Casimir bounds for Cr₄V₄ as a pair of butterflies linked at the bodies

Sites 1, 2, 5, 6 are Cr³⁺ (s = 3/2); sites 3, 4, 7, 8 are V⁴⁺ (s = 1/2). H = Σ J Sᵢ·Sⱼ over 12 bonds (model values, cm⁻¹):
J = 20 on 1–2, 1–3, 1–4, 2–3, 2–4, 5–6, 5–7, 5–8, 6–7, 6–8
J = 16 on 1–5, 2–6
Bound E₀, the lowest of its 4096 energies, by splitting H into solvable pieces.

Bounds are rounded outwards (lower ones down, upper ones up). Gaps, the slack and its shares come from the printed numbers.

If H is a sum of pieces, E₀ is at least the sum of their lowest eigenvalues. S(A) sums the spins on the sites A, so S(A)² = Σ s(s+1) + 2Σ Sᵢ·Sⱼ. Two such spins of sizes a and b, coupled to c (written a ⊗ b → c), have S(A)·S(B) = [c(c+1) − a(a+1) − b(b+1)]/2. Images are under the 16 symmetries generated by (7 8), (3 4), (1 2)(5 6) and (1 5)(2 6)(3 7)(4 8).

Minimizing each bond, E₀ ≥ −2×20×(3/2)×(3/2 + 1) − 8×20×(1/2)×(3/2 + 1) − 2×16×(3/2)×(3/2 + 1) = −470. That would need S₁·S(2,3,4,5) = −2×3.75 − 2×1.25 = −10, below its minimum −7.5.

A star is a site with some of its neighbours. A linear program shares the couplings among stars:
  8 S₁·S(2,3,4,5) ≥ −8×(3/2)×(4 + 1) = −60; likewise S₂·S(1,3,4,6), S₅·S(1,6,7,8) and S₆·S(2,5,7,8)
  2 S₁·S(2,3,4) ≥ −2×(3/2)×(5/2 + 1) = −10.5; likewise S₂·S(1,3,4), S₅·S(6,7,8) and S₆·S(5,7,8)
  10 S₃·S(1,2) ≥ −10×(1/2)×(3 + 1) = −20; likewise S₄·S(1,2), S₇·S(5,6) and S₈·S(5,6)
Pairs in several pieces get their full J: 2×8 + 2×2 = 20 on 1–2; 10 + 8 + 2 = 20 on 1–3; 2×8 = 16 on 1–5 (and pairs equivalent by symmetry). So E₀ ≥ −4×60 − 4×10.5 − 4×20 = −362. No weights do better: ⟨Sᵢ·Sⱼ⟩ = −3.25 on 1–2, 5–6; −1 on 1–3, 1–4, 2–3, 2–4, 5–7, 5–8, 6–7, 6–8; −2.25 on 1–5, 2–6 obeys all such inequalities at this energy. But it makes S(1,2,3)² = 8.25 + 2×(−3.25 − 2×1) = −2.25, below its minimum 0.75.

Adding triangles:
  8 S₁·S(3,4,5) ≥ −8×(3/2)×(5/2 + 1) = −42; likewise S₂·S(3,4,6), S₅·S(1,7,8) and S₆·S(2,7,8)
  5 S(1,2,3)² ≥ 5×(1/2)×(3/2) = 3.75; likewise S(1,2,4)², S(5,6,7)² and S(5,6,8)²
  2 S₃·S(1,2) ≥ −2×(1/2)×(3 + 1) = −4; likewise S₄·S(1,2), S₇·S(5,6) and S₈·S(5,6)
Pairs in several pieces get their full J: 2×10 = 20 on 1–2; 10 + 8 + 2 = 20 on 1–3; 2×8 = 16 on 1–5 (and pairs equivalent by symmetry). Subtract the squares' s(s+1) terms, 40×3.75 + 20×0.75 = 165. So E₀ ≥ −4×42 + 4×3.75 − 4×4 − 165 = −334. Bicliques such as S(1,2)·S(3,4) gain nothing.

S(A)², S(B)² and S(A)·S(B) commute, so mixed pieces are solvable too, bonded or not:
  8 S₁·S(2,3,4,5) + 2 S(2,3,4,5)² is least at 3/2 ⊗ 3 → 3/2: 8×(−6) + 2×12 = −24 [4 images]
  −4 S₁·S(6,7,8) + 2 S(6,7,8)² is least at 3/2 ⊗ 3/2 → 3: −4×2.25 + 2×3.75 = −1.5 [4 images]
  4 S₃·S(1,2) + S(1,2)² is least at 1/2 ⊗ 1 → 1/2: 4×(−1) + 2 = −2 [4 images]
  −16 S₃·S₄ ≥ −16×(1/2)×(1/2) = −4; likewise S₇·S₈
Pairs in several pieces get their full J: 2×8 + 2×2 = 20 on 1–2; 8 + 3×4 = 20 on 1–3; 2×8 = 16 on 1–5; 2×4 − 2×4 = 0 on 1–6; 4 − 4 = 0 on 1–7; 4×4 − 16 = 0 on 3–4 (and pairs equivalent by symmetry). Subtract the squares' s(s+1) terms, 32×3.75 + 32×0.75 = 144. So E₀ ≥ −4×24 − 4×1.5 − 4×2 − 2×4 − 144 = −262.

Any state's mean energy bounds E₀ from above. A collinear state with 2, 5 down frustrates 1–3, 1–4, 6–7, 6–8 and gives −2×45 − 2×36 − 4×15 + 4×15 = −162. In a coupled state Sᵢ acts as gᵢS(A) (projection theorem), with g = 1 at first. Joining A to B adds the energy K times the product S(A)·S(B), where K = Σ J gᵢgⱼ over the bonds between them:
  Align S(3,4) to 1: g = 1/2.
  Align S(7,8) to 1: g = 1/2.
  S₅ with S(7,8), 3/2 ⊗ 1 → 3/2: product (3.75 − 3.75 − 2)/2 = −1, K = 2×20×(1/2) = 20, energy −20; g scales by (3.75 − 1)/3.75 = 11/15 and 4/15.
  S₂ with S(5,7,8), 3/2 ⊗ 3/2 → 3: product (12 − 3.75 − 3.75)/2 = 2.25, K = 0, energy 0; g scales by 1/2 and 1/2.
  S(2,5,7,8) with S₆, 3 ⊗ 3/2 → 3/2: product (3.75 − 12 − 3.75)/2 = −6, K = 16×(1/2) + 20×(11/30) + 2×20×(1/15) = 18, energy −108; g scales by (12 − 6)/3.75 = 8/5 and −3/5.
  S(2,5,6,7,8) with S(3,4), 3/2 ⊗ 1 → 3/2: product (3.75 − 3.75 − 2)/2 = −1, K = 2×20×(1/2)×(4/5) = 16, energy −16; g scales by (3.75 − 1)/3.75 = 11/15 and 4/15.
  S₁ with S(2…8), 3/2 ⊗ 3/2 → 0: product (0 − 3.75 − 3.75)/2 = −3.75, K = 20×(44/75) + 2×20×(2/15) + 16×(484/1125) = 26944/1125, energy −6736/75.
So E₀ ≤ −20 − 108 − 16 − 6736/75 = −17536/75, with S = 0.

method | certified E₀ | relative gap to −249.39
12 bonds | ≥ −470.00 | 88%
+ 48 stars | ≥ −362.00 | 45%
+ 4 triangles | ≥ −334.00 | 34%
+ 3 bicliques | ≥ −334.00 | 34%
14 pieces as above | ≥ −262.00 | 5.1%
SDP, ⟨O†O⟩ ≥ 0 for O linear in the spins (7 moments, <0.1 s) | ≥ −330.01 | 32%
SDP, O quadratic (53 moments, <0.1 s) | ≥ −254.33 | 2.0%
collinear | ≤ −162.00 | 35%
coupled | ≤ −233.81 | 6.2%
diagonalization (blocks ≤ 152, <0.1 s) | −249.40 to −249.39 | 0

Uncertified ⟨Sᵢ·Sⱼ⟩, averaged over images, in the ground state (coupled state in brackets): −2.10 (−2.20) on 1–2, −0.49 (−0.45) on 1–3, −2.73 (−2.31) on 1–5. The last split's slack, −249.39 + 262 = 12.61, divides among its pieces by how far their means in that state (from unrounded correlations) exceed their minima:
piece | mean | minimum | share with images
4 S₃·S(1,2) + S(1,2)² | −0.6 | −2 | 44%
8 S₁·S(2,3,4,5) + 2 S(2,3,4,5)² | −23.13 | −24 | 28%
−4 S₁·S(6,7,8) + 2 S(6,7,8)² | −0.63 | −1.5 | 28%
−16 S₃·S₄ | −4 | −4 | 0%

Diagonalization finds S = 0 for the ground state. It puts other total spins, led by 1, above −237.87, so at least 11.52 cm⁻¹ higher.